8 to 400 bosons with a power-law potential

N identical bosons move in the three-dimensional continuum at zero total momentum, with H = Σpᵢ²/2m + Σv(rᵢⱼ) and
v(r) = −1/r^(5/4).
Units are ħ = m = 1. Bound ε, the ground-state energy divided by the number of pairs N(N − 1)/2, for N = 8, 20, 80 and 400.

Bounds are rounded outwards (lower ones down, upper ones up), as are the terms that add up to them. Percentages come from the printed numbers.

H is the sum over pairs of h = ap² + v with a = 2/N, so ε is at least h's lowest level (Hall–Post). Averaging over triples or quadruples instead needs the ground state of three or four bosons with ħ²/m = 3a/2 or 2a, which Temple's inequality can enclose. A real state also has a structure factor S(q) = 1 + (N − 1)⟨exp(iq·r)⟩ ≥ 0, which the pair problem ignores, though here a scan of q finds it satisfied anyway. From above, a Gaussian in which each component of r has variance s gives ε ≤ 3a/4s − [Γ(7/8)/Γ(3/2)]/(2s)^(5/8), and a Hartree state puts every particle in one round orbital of freer shape.

N = 8. At a = 0.25, ε ≥ −2.222. Three bosons could give at most −5.904/3, but no gain was certified. Four bosons could give at most −11.238/6, but no gain was certified. At s = 0.0738, ε ≤ 2.541 − 4.065 = −1.524, and the Hartree state gives −1.596.

N = 20. At a = 0.1, ε ≥ −10.23. Three bosons could give at most −27.18/3, but no gain was certified. Four bosons could give at most −51.75/6, but no gain was certified. At s = 0.00641, ε ≤ 11.71 − 18.72 = −7.01, and the Hartree state gives −7.35.

N = 80. At a = 0.025, ε ≥ −103.1. Three bosons could give at most −274.0/3, but no gain was certified. Four bosons could give at most −521.6/6, but no gain was certified. At s = 0.000159, ε ≤ 118.0 − 188.6 = −70.6, and the Hartree state gives −74.1.

N = 400. At a = 0.005, ε ≥ −1508. Three bosons could give at most −4006/3, but no gain was certified. Four bosons could give at most −7625/6, but no gain was certified. At s = 0.00000503, ε ≤ 746 − 1633 = −887, and the Hartree state gives −1083.

Rescaling lengths shows that each of these bounds on ε/N^(5/3) is the same for every N, up to rounding and the accuracy of the trial states.

Summary. The Hall–Post gap runs up to the Hartree bound, so it includes that state's own error. It is relative to the Hartree state's binding energy.
N | Hall–Post gap | energy per particle
8 | 39% | [−7.777, −5.586]
20 | 39% | [−97.19, −69.82]
80 | 39% | [−4073, −2926]
400 | 39% | [−3.009×10⁵, −2.160×10⁵]